Eight bosons on Haldane's sphere at 2l = 14 with Gaussian repulsion

N = 8 bosons share the 15 orbitals of one Landau level on a sphere, a finite shell with l = 7. That is the value 2l = 2 N − 2 of Laughlin's ν = 1/2 state. With n_m the number of pairs of angular momentum 2l − m (m even), and Haldane's pseudopotentials V_m as coefficients,
H = 0.704 n₀ + 0.362 n₂ + 0.198 n₄ + 0.117 n₆ + 0.075 n₈ + 0.053 n₁₀ + 0.042 n₁₂ + 0.038 n₁₄.
These are the rounded values for exp(−r²/8) in the n = 0 Landau level, with r the chord in magnetic lengths ℓ and radius √7. There is no neutralizing background. Bound the ground-state energy E.

Bounds are rounded outwards (lower ones down, upper ones up), and the certificate's constant down. Gaps come from the printed numbers, and the shares of the excess are rounded to sum to 100%.

The 8 numbers n_m ≥ 0 sum to 28. Spread evenly over the pair states they give 8.706, the mean energy of all 319,770 states. The occupations 200000040000002 of the L_z orbitals give E ≤ 6.973. An unrestricted condensate (0.5 s) gives E ≤ 7.759. The best vector in 8,512 occupation states (0.3 s) gives E ≤ 5.675. Gaps to the best upper bound are given as shares of the 3.031 gained below that mean.

Minimizing ⟨H⟩ over mean n_m, under conditions that every state obeys, bounds E from below. The rank-k density multipole has the square G_k = 8 + 2 Σ R_k(m) n_m ≥ 0, where the 6j symbol in R_k(m) = 15(−1)^m{7 7 14−m; 7 7 k} makes it a polynomial in x = (14 − m)(15 − m)/112 − 1: R₁ = x, R₂ = (336 x² + 3 x − 112)/221.
With G₁ alone, the minimum 4.708 has n₄ = 336/19 and n₆ = 196/19, where R₁ ≈ −0.018, −0.357 and G₁ = 0. Dually, with rounded multipliers, every V_m ≥ 0.2022 + 0.2387 R₁, and Σ R_k n_m ≥ −4, so E ≥ 28·0.2022 − 4·0.2387 ≥ 4.706.
With G₁ and G₂ alone, the minimum 5.511 has n₂ ≈ 5.54, n₄ ≈ 16.59 and n₁₄ ≈ 5.88, where R₂ ≈ −0.267, −0.507, 1.000 and G₁ = G₂ = 0. Dually, again with rounded multipliers, every V_m ≥ 0.2604 + 0.3341 R₁ + 0.1116 R₂, so E ≥ 28·0.2604 − 4·0.4457 ≥ 5.508.
With G₁, …, G₃ alone, the minimum 5.610 has n₂ ≈ 8.04, n₄ ≈ 11.04, n₈ ≈ 1.84 and n₁₀ ≈ 7.08, where R₃ ≈ −0.461, 0.004, 0.345, −0.137 and G₁ = G₂ = G₃ = 0.
Each row gives the bound, and the multipole that its minimum violates most, both from unrounded n_m.
conditions | E ≥ | gap | worst multipole | time
G_k, k ≤ 1 | 4.708 | 32% | G₂ = −16 | <1 ms
G_k, k ≤ 2 | 5.511 | 5.4% | G₃ = −8.7 | <1 ms
G_k, k ≤ 3 | 5.610 | 2.1% | all ≥ 0 | <1 ms
Onsager's choice, subtracting the potential's own multipole expansion, gives 5.577 (gap 3.2%).

A rounded certificate for the full linear program subtracts
0.1741 G₁ + 0.0682 G₂ + 0.0126 G₃
from H, leaving the constant −2.03920 and pair energies ≥ 0.27320. So E ≥ 28·0.27320 − 2.03920 ≥ 5.610. The best trial state's excess of 0.065 over that sits, by unrounded values, in G₂ (46%), G₃ (45%) and n₆ (5%), with the other 4% in smaller terms.

In all, 5.610 ≤ E ≤ 5.675.

The mean n_m at each optimum, and the structure factor from all the unrounded n_m (uncertified):
m | x | spread evenly | linear program | best trial
0 | 0.88 | 6.77 | 0 | 0.01
2 | 0.39 | 5.83 | 8.04 | 9.76
4 | −0.02 | 4.90 | 11.04 | 5.61
6 | −0.36 | 3.97 | 0 | 4.54
8 | −0.63 | 3.03 | 1.84 | 3.78
10 | −0.82 | 2.10 | 7.08 | 2.61
12 | −0.95 | 1.17 | 0 | 1.42
14 | −1.00 | 0.23 | 0 | 0.28
G_k/8 for k = 1, …, 12, linear program: 0, 0, 0, 1.18, 2.37, 0.21, 1.53, 2.09, 1.80, 2.33, 0.90, 0.95.
Best trial: 0.00, 0.05, 0.29, 0.83, 1.44, 1.70, 1.72, 1.66, 1.58, 1.51, 1.50, 1.52.

Adding ⟨H⟩ ≤ 5.675 and extremizing each quantity proves that every ground state has ⟨n₀⟩ ≤ 1.85, 0.76 ≤ ⟨n₂⟩ ≤ 10.94, ⟨G₇⟩ ≤ 23.66 and G₁ ≤ 0.370. As L(L + 1) = 56 G₁, its angular momentum is L ≤ 4, out of a possible 56.